Orientation of methylgermane in 400 kV/cm and 800 GW/cm²

Treat methylgermane (SMILES [CH3][GeH3]) as a rigid symmetric top with B = 8.474 GHz. A static field of 400 kV/cm acts on its dipole of 0.68 D, and a nonresonant laser of 800 GW/cm², polarized along that field, acts on its polarizability anisotropy of 1.3 Å³ (B3LYP/def2-SVPD). The coupling is 0.5034 GHz per D·kV/cm and 0.3163 GHz per Å³·GW/cm². In units of B, rounded, with constants dropped and nuclear spin ignored,

H = J² − 16.2 cos θ − 38.8 cos²θ,

where θ is the angle between axis and field. The angular momentum J has projection M = 2 on the field and K = −1 on the axis. Bound the lowest energy E in this sector, and its ⟨cos θ⟩. All claims are about this model, not about experiment.

Bounds, including derived ones and the tabulated min U and max U, are rounded outwards (lower ones down, upper ones up). Slacks come from the printed numbers.

Put c = cos θ and write the state's θ dependence as (1 − c)^(3/2)(1 + c)^(1/2)f(c). Then H takes f to −(1 − c²)f″ + (2 + 6c)f′ + (6 − 16.2c − 38.8c²)f. Dropping the derivatives gives E ≥ −49.00, from c = 1. The field-free state f = 1 has ⟨c⟩ = −1/3 and ⟨c²⟩ = 5/21, so E ≤ 2.162.

For f = exp(∫W dc) the local energy is

U = 6 − 16.2c − 38.8c² + (2 + 6c)W − (1 − c²)(W′ + W²),

and Barta's inequalities put E between its least and greatest values on [−1, 1]. The least is concave in W, so finding a good polynomial W is a convex problem.

W = 2.7 gives U = 4.11 − 31.51c², with minima −27.4 at c = ±1.

W = 2.1 + 4.2c gives U = 1.59 − 12.84c − 22.63c² + 17.64c³ + 17.64c⁴, with minima −8.20 at c = −1 and −8.33 at c = 0.65.

W = 3.352 + 3.962c − 2.023c² gives U ≈ −2.4939 − 10.6792c − 6.0113c² + 26.4075c³ − 1.9573c⁴ − 16.0303c⁵ + 4.0925c⁶, with minima −6.676 at c = −0.92, −6.676 at c = 0.58 and −6.672 at c = 1.

In the table, Ritz's upper bound uses a polynomial f of one degree more than W. Degree 25 gives E ≤ −6.26504705, which is 8.43 below the field-free state's energy. Slack is the distance from min U up to that bound, relative to 8.43. The moments are those of the dual optimum, an uncertified distribution on the lowest points of U.

degree of W | min U | slack | max U | Ritz | ⟨c⟩ | ⟨c²⟩ | time
0 | −28 | 258% | 5 | 0.9 | −0.333 | 1.000 | 20 ms
1 | −8.4 | 25% | 3.2 | −2.0 | 0.522 | 0.473 | 40 ms
2 | −6.68 | 4.9% | −0.5 | −3.9 | 0.589 | 0.437 | 70 ms
3 | −6.321 | 0.66% | 1.7 | −5.50 | 0.599 | 0.433 | 90 ms
5 | −6.294 | 0.34% | 1.1 | −6.229 | 0.608 | 0.431 | 100 ms
7 | −6.2681 | 0.036% | −5.28 | −6.26449 | 0.622 | 0.429 | 200 ms
10 | −6.26562 | 0.0068% | −6.09 | −6.26504682 | 0.624 | 0.429 | 500 ms

The state of degree 25 has ⟨c⟩ = 0.624 and ⟨c²⟩ = 0.429. Altogether −6.26562 ≤ E ≤ −6.26504705, or about −53.09 GHz for methylgermane. Barta's lower bound is closer than Ritz's upper one at degree 1, 2, 3 and 5. The constant W = 16.2/6 would make U flat, and the bound exact, if the cos²θ coupling were W² ≈ 7.29 in place of 38.8.

E is concave in the coupling x = 16.2 of cos θ, with slope −⟨cos θ⟩. Lower bounds on either side (each from its own W), with the Ritz bound at x (rounded up), therefore enclose the slope. W of degree 0 gives E ≥ −39 at x = −13.8 and E ≥ −27 at 46.2, so (−39 + 6)/30 ≤ ⟨cos θ⟩ ≤ (−6 + 27)/30, or −1.1 ≤ ⟨cos θ⟩ ≤ 0.7 (one side is trivial). W of degree 1 gives E ≥ −10 at x = 6.2 and E ≥ −14 at 26.2, so (−10 + 6)/10 ≤ ⟨cos θ⟩ ≤ (−6 + 14)/10, or −0.4 ≤ ⟨cos θ⟩ ≤ 0.8. W of degree 10 gives E ≥ −6.0788 at x = 15.9 and E ≥ −6.4531 at 16.5, so (−6.0788 + 6.265)/0.3 ≤ ⟨cos θ⟩ ≤ (−6.265 + 6.4531)/0.3, or 0.6206 ≤ ⟨cos θ⟩ ≤ 0.6270. The mean dipole of methylgermane along the field is between 0.4220 and 0.4264 D.

Gaps and ratios use the printed bounds unless stated. Intermediate decimals and uncertified values are each rounded from full precision. The final lower bound is the table's at degree 10.